He⁺ in a spherical cavity with a harmonic potential: local-energy bounds

In atomic units, H = −½∇² − 2/r + 0.03125r² acts in the 3D continuum region r < 2, with ψ = 0 at r = 2. Bound E, the lowest level with ℓ = 0, from both sides. Levels are counted within that sector.

Bounds, including intermediate ones, are rounded outwards (lower ones down, upper ones up). Gaps and shortfalls come from the printed numbers.

The term 0.03125r² is at least 0. Removing the wall at r = 2 lowers every level, to the Coulomb level n = 1, so E ≥ −2²/(2·1²) = −2.000. The tangent 2/r ≤ (1/8)/r² + 8 turns the empty cavity's Bessel order 1/2 into 0. That function's first positive zero exceeds 2.404, so E ≥ 2.404²/8 − 8 ≥ −7.278.

Put r = 2x and write the radial function as f(x). On 0 < x < 1,
  Hf = [−x f″ − 2f′ − (8 − x³)f]/(8x).
The boundary condition is f(1) = 0. If f > 0 inside, E lies between the extremes of the local energy e = Hf/f (Barta). For e to stay finite, f needs f′(0) = −4f(0) (the cusp) and f″(1) = −2f′(1).

For f = a₀ + a₁x + a₂x² + a₃x³ that means 4a₀ + a₁ = 0, a₀ + a₁ + a₂ + a₃ = 0 and a₁ + 3a₂ + 6a₃ = 0, so f = 3 − 12x + 14x² − 5x³ = (1 − x)(3 − 9x + 5x²). It has a zero between 0 and 1/2, since f(1/2) = −1/8, and gives no bound.

Degree 5 allows:
  f = (1 − x)(11 − 33x + 45x² − 30x³ + 8x⁴) = 11 − 44x + 78x² − 75x³ + 38x⁴ − 8x⁵,
  f′ = −44 + 156x − 225x² + 152x³ − 40x⁴,
  f″ = 156 − 450x + 456x² − 160x³,
  8x·Hf = −116x + 276x² − 149x³ − 108x⁴ + 142x⁵ − 75x⁶ + 38x⁷ − 8x⁸,
  e = (−116 + 160x + 11x² − 97x³ + 45x⁴ − 30x⁵ + 8x⁶)/(88 − 264x + 360x² − 240x³ + 64x⁴).
Expand both polynomials in x^j(1 − x)^(6 − j):
j | numerator | denominator | ratio
0 | −116 | 88 | −1.32
1 | −536 | 264 | −2.03
2 | −929 | 360 | −2.58
3 | −773 | 320 | −2.42
4 | −320 | 184 | −1.74
5 | −83 | 56 | −1.48
6 | −19 | 8 | −2.38
The denominators are positive, so f has no other zero and e is a weighted mean of the ratios. Rows 2 and 0, rounded outwards, prove −2.59 ≤ E ≤ −1.31.

Degree 8 does better:
  f = (1 − x)(48 − 144x + 234x² − 257x³ + 206x⁴ − 117x⁵ + 42x⁶ − 7x⁷) = 48 − 192x + 378x² − 491x³ + 463x⁴ − 323x⁵ + 159x⁶ − 49x⁷ + 7x⁸,
  f′ = −192 + 756x − 1473x² + 1852x³ − 1615x⁴ + 954x⁵ − 343x⁶ + 56x⁷,
  f″ = 756 − 2946x + 5556x² − 6460x³ + 4770x⁴ − 2058x⁵ + 392x⁶,
  8x·Hf = −732x + 2868x² − 5284x³ + 5794x⁴ − 3716x⁵ + 981x⁶ + 351x⁷ − 379x⁸ + 159x⁹ − 49x¹⁰ + 7x¹¹,
  e = (−732 + 2136x − 3148x² + 2646x³ − 1070x⁴ − 89x⁵ + 262x⁶ − 117x⁷ + 42x⁸ − 7x⁹)/(384 − 1152x + 1872x² − 2056x³ + 1648x⁴ − 936x⁵ + 336x⁶ − 56x⁷).
Expand both polynomials in x^j(1 − x)^(9 − j):
j | numerator | denominator | ratio
0 | −732 | 384 | −1.9063
1 | −4452 | 2304 | −1.9323
2 | −12412 | 6480 | −1.9154
3 | −21070 | 11048 | −1.9071
4 | −23918 | 12496 | −1.9141
5 | −18641 | 9728 | −1.9162
6 | −9926 | 5216 | −1.9030
7 | −3527 | 1856 | −1.9003
8 | −772 | 400 | −1.9300
9 | −77 | 40 | −1.9250
Rows 1 and 7 prove −1.9323 ≤ E ≤ −1.9003. Subdivision sharpens that to −1.9255 ≤ E ≤ −1.9062, with e least near x = 0.98.

The next level in the sector is Δ ≈ 3.64 higher. Polynomials fitted to flatten e about a numerical solution's energy, checked exactly, give:
degree | lower | upper | gap/Δ | seconds
5 | −2.21 | −1.43 | 0.21 | 0.007
7 | −1.926 | −1.903 | 0.0063 | 0.01
9 | −1.91563 | −1.91518 | 1.2e-4 | 0.01
11 | −1.9154090 | −1.9154037 | 1.5e-6 | 0.02
14 | −1.9154063475 | −1.9154063432 | 1.2e-9 | 0.03

At E ≈ −1.915 the eigenfunction's series begins 1 − 4x + 7.89x² − 10.4x³ + 10.2x⁴ − 8.16x⁵, and f/48 begins 1 − 4x + 7.88x² − 10.2x³ + 9.65x⁴ − 6.73x⁵. The printed f of degree 8 has ⟨r⟩ ≈ 0.6681, against 0.6677 for the eigenfunction (both uncertified). Its bounds are 0.0053 Δ apart, while its mean energy is only 3.5e-7 Δ above E (from unrounded values). The comparison bounds fall short of the best upper bound by 0.023 Δ (free atom) and 1.5 Δ (inverse-square tangent).

Local-energy bounds on the lowest level at four values of ℓ:
ℓ | lower | upper
0 | −1.9155 | −1.9154
1 | 0.6145 | 0.6146
2 | 2.5370 | 2.5371
3 | 4.6311 | 4.6312
So E lies below every level of ℓ = 1, 2 and 3.